Barta's bound for the Heisenberg model on a polyhedron of 15 quadrilaterals

For 17 spins 1/2, H = Σ Sᵢ·Sⱼ over 30 bonds: the path 1–2–…–13, 1–6, 1–15, 2–5, 2–14, 3–12, 4–7, 4–13, 6–9, 6–17, 8–11, 8–13, 10–16, 10–17, 12–14, 12–16, 14–15, 15–16, 15–17. Bound the lowest energy E with total Sᶻ = 3/2, and the step from E to the lowest energy with Sᶻ = 5/2.

Bounds are rounded outwards (lower ones down, upper ones up) unless marked “about”. Errors and the step's range come from the printed bounds.

Rotating the sublattice {2,4,6,8,10,12,15} by π about z (Marshall) makes every exchange element −1/2, so E ≥ min Hψ/ψ for any ψ > 0 on the 19,448 configurations with 7 spins down. By Lieb–Mattis the ground state has spin (10 − 7)/2 = 3/2, so E is its energy. If a counts antiparallel bonds, ψ = 1 has Hψ/ψ = 7.5 − a. As a is at most 30 and averages 30×2×7×10/(17×16) = 525/34, −22.5 ≤ E ≤ −7.941.

Take ψ = tᵃ with t = 1.28. Exchanging an antiparallel bond's spins adds −½t^(the change in a) to the diagonal energy. The worst configuration at each a:
a | configurations | down spins of the worst | Hψ/ψ
30 | 1 | {2,4,6,8,10,12,15} | −7.5 − ½(20t⁻⁵ + 10t⁻⁶) ≥ −11.548
25 | 20 | {1,2,4,6,8,10,12} | −5 − ½(t⁵ + t⁻¹ + t⁻² + 4t⁻³ + 5t⁻⁴ + 10t⁻⁵ + 3t⁻⁶) ≥ −11.096
24 | 15 | {2,3,4,6,8,10,15} | −4.5 − ½(t⁶ + 2t⁻¹ + 10t⁻³ + 6t⁻⁵ + 5t⁻⁶) ≥ −11.307
23 | 40 | {1,4,5,8,10,12,15} | −4 − ½(2t² + 2t + 4t⁻¹ + 6t⁻³ + 2t⁻⁴ + 4t⁻⁵ + 3t⁻⁶) ≥ −11.208
22 | 85 | {1,3,4,6,8,10,14} | −3.5 − ½(t² + t + 1 + 6t⁻¹ + 2t⁻² + 6t⁻³ + 2t⁻⁴ + 3t⁻⁵) ≥ −10.653
21 | 330 | {1,2,4,8,9,10,12} | −3 − ½(t⁴ + t³ + t² + t + 4t⁻¹ + 6t⁻³ + 2t⁻⁴ + 2t⁻⁵ + 3t⁻⁶) ≥ −10.848
20 | 630 | {1,2,3,6,8,10,12} | −2.5 − ½(2t⁵ + 2t + 6t⁻² + 4t⁻³ + 2t⁻⁴ + 4t⁻⁵) ≥ −10.956
19 | 870 | {1,2,6,7,10,12,13} | −2 − ½(t⁵ + 4t + 3 + 3t⁻¹ + 4t⁻² + 4t⁻³) ≥ −11.125
18 | 1790 | {2,3,4,8,9,10,15} | −1.5 − ½(2t⁶ + 12t⁻¹ + 4t⁻³) ≥ −11.540
17 | 2440 | {2,3,4,7,9,10,15} | −1 − ½(t⁶ + t³ + 2t² + 4t + 5t⁻¹ + 4t⁻³) ≥ −11.353
16 | 3000 | {1,3,4,7,10,11,15} | −0.5 − ½(2t³ + 4t² + 6t + 4t⁻¹) ≥ −11.277
15 | 3452 | {1,3,6,7,9,12,16} | −½(2t⁴ + 3t² + 10t) ≥ −11.542
14 | 2755 | {1,2,3,7,8,10,11} | 0.5 − ½(t⁴ + 4t³ + 3t² + 5t + t⁻¹) ≥ −11.085
13 | 1870 | {1,2,3,6,8,9,13} | 1 − ½(2t⁵ + 2t³ + 3t² + 4t + 2) ≥ −10.551
12 | 1130 | {1,2,3,8,9,10,11} | 1.5 − ½(2t⁴ + 8t³ + 2t²) ≥ −11.212
11 | 630 | {1,2,3,6,7,8,9} | 2 − ½(2t⁵ + 2t⁴ + 4t³ + t² + 2t) ≥ −10.414
10 | 225 | {1,5…9,11} | 2.5 − ½(t⁶ + t⁵ + t⁴ + 3t³ + 4t) ≥ −8.465
9 | 150 | {1,2,5…9} | 3 − ½(t⁶ + 2t⁵ + 6t³) ≥ −8.927
8 | 5 | {2,3,4,5,7,8,13} | 3.5 − ½(4t⁴ + 4t³) ≥ −6.064
7 | 10 | {1…7} | 4 − ½(t⁶ + 4t⁵ + 2t⁴) ≥ −7.756
So E ≥ −11.548. Raising t worsens the row a = 15, and lowering it a = 30. Numerically, those values of a hold 1.6% and 24% of the true state's weight.

For comparison, H is the sum of the stars of 4 and 5 bonds around {2,4,6,8,10,12,15}, with the minima −(4 + 2)/4 and −(5 + 2)/4, so E ≥ −5×1.5 − 2×1.75 = −11.

The eigenvector certifies −10.44013 ≤ E ≤ −10.44012. Barta's and Rayleigh's bounds, each optimized, with parameters counted after symmetry and errors relative to that upper end:
  tᵃ (1 parameter): −11.545 (11%) and −9.975 (4.5%)
  a factor per bond and site (4 parameters): −11.199 (7.3%) and −10.110 (3.2%)
  + pairs at distance 2 (10 parameters): −11.152 (6.8%) and −10.232 (2.0%)
  + all pairs (13 parameters, 0.1 s): −10.952 (4.9%) and −10.268 (1.6%)
Rayleigh's best t is about 1.397, and at its unrounded value Barta's bound is about −15.2.

With 6 spins down, such functions give [−9.752, −9.111]. So by them alone the step lies between −9.752 + 10.268 = 0.516 and −9.111 + 10.952 = 1.841. That sector's eigenvector certifies [−9.17156, −9.17155], and the two eigenvectors narrow the difference to [1.26856, 1.26858].